Quantum bond vibrations in the anion of acenaphthylene, C₁₂H₈⁻

In a Su–Schrieffer–Heeger model without Coulomb terms, 13 π electrons in all, each of spin ½, move on 12 carbon atoms, bonded along 1–2–3–4–5–6–7–8–9–10–11–12–3, 1–11, 7–12. The one-electron matrix h has −t on each of the 14 bonds, and each t is the coordinate of its own untruncated oscillator, with the potential (t − 1)²/κ and the quantum ω. In units of an unstrained bond's hopping, κ = 0.4 and ω = 0.2. Enclose the ground energy E, counted from the free oscillators' zero-point energy.

Bounds are rounded outwards (lower ones down, upper ones up), and both terms of a bond's energy are rounded so as to lower it. The tables' gaps come from the printed numbers.

At t = 1, det(x + h) = (x − 1)(x + 1)(x⁵ + x⁴ − 4x³ − 3x² + 3x + 1)(x⁵ − x⁴ − 8x³ + 7x² + 13x − 9). The occupied Hückel levels are −2.471, −1.688, −1.683, −1.000, −0.831, −0.638, 0.285, the last singly, which before rounding give −16.334. A Lewis structure that doubles 1–2, 3–12, 4–5, 6–7, 8–9, at t = 1.4, gives E ≤ −5·2.4 = −12.

At any geometry the electrons' energy is at least −tr|X| + μ, with X = h − μ, and tr|X| ≤ tr(A + XA⁻¹X)/2 for every matrix A > 0. That is quadratic in the t's, so H lies above a set of softened harmonic oscillators. For μ = 0 and a diagonal A, each atom adds −A/2. A bond gains −ct², with c the mean of 1/A on its two atoms, and its ground energy is −c/(1 − κc) + (ω/2)(√(1 − κc) − 1).
A = 1.9, as in McClelland's bound, gives E ≥ −12·0.95 − 14(0.6667 + 0.0112) = −20.8906. Better, take A = 1.8 on the eight atoms with two bonds and 2.2 on the four atoms with three bonds:
five bonds of type 2–2: c = 5/9, 1 − κc = 7/9, energy −0.7143 − 0.0119
six bonds of type 2–3: c = 50/99, 1 − κc = 79/99, energy −0.633 − 0.0107
three bonds of type 3–3: c = 5/11, 1 − κc = 9/11, energy −0.5556 − 0.0096
So E ≥ −(8·1.8 + 4·2.2)/2 − 5·0.7262 − 6·0.6437 − 3·0.5652 = −20.7888.

From above, relaxing the bonds to t = 1 + κp, with p the bond order, moves the levels to −3.02, −2.10, −2.09, −1.25, −1.01, −0.81, 0.36, at an elastic cost of 1.933. From the unrounded levels, that determinant gives E ≤ −18.266, and mixing in states with one phonon and one electron–hole pair gives E ≤ −18.326 (20 ms). The tables give upper minus lower bound relative to the upper bound's gain over Hückel, here 1.992. The choice A = |X|, with μ at the Fermi level, makes the inequality exact at one geometry, but here μ lies on the half-filled level, so |X| is singular. The first two rows are worked above, and the last bound is a separate certificate with a full matrix A.
A | E ≥ | gap
a number | −20.8906 | 129%
by number of bonds | −20.7888 | 124%
optimized (8 ms) | −18.665 | 17%

The optimized A leaves frequencies of 0.69, 0.69, 0.71, 0.71, 0.74, 0.78, 0.82, 0.85, 0.86, 0.86, 0.88, 0.88, 0.89, 0.90 times ω. Against the determinant it loses 0.399, 31% of that in the potential's minimum and 69% in zero-point energy, while the phonon admixture gains 0.060. Uncertified:
bonds | relaxed t | mean t in the lower bound
1–2 | 1.28 | 1.28
1–11, 2–3, 7–12 | 1.21 | 1.21
3–4, 10–11 | 1.22 | 1.21
3–12, 11–12 | 1.21 | 1.20
4–5, 9–10 | 1.27 | 1.27
5–6, 8–9 | 1.26 | 1.26
6–7, 7–8 | 1.22 | 1.22

one change | range of relaxed t | E ≥, optimized A | E ≤ | gap
ω = 0.03 | as above | −18.390 | −18.276 | 5.9%
ω = 0.3 | as above | −18.797 | −18.352 | 22%
ω = 0.5 | as above | −19.039 | −18.397 | 31%
ω = 1 | as above | −19.584 | −18.487 | 51%
κ = 0.1 | 1.05 to 1.07 | −16.971 | −16.834 | 27%
κ = 0.2 | 1.10 to 1.14 | −17.546 | −17.333 | 21%
κ = 0.3 | 1.15 to 1.21 | −18.109 | −17.830 | 19%
κ = 1.2 | 1.61 to 1.87 | −23.011 | −22.266 | 13%
κ = 1.5 | 1.76 to 2.10 | −24.624 | −23.737 | 12%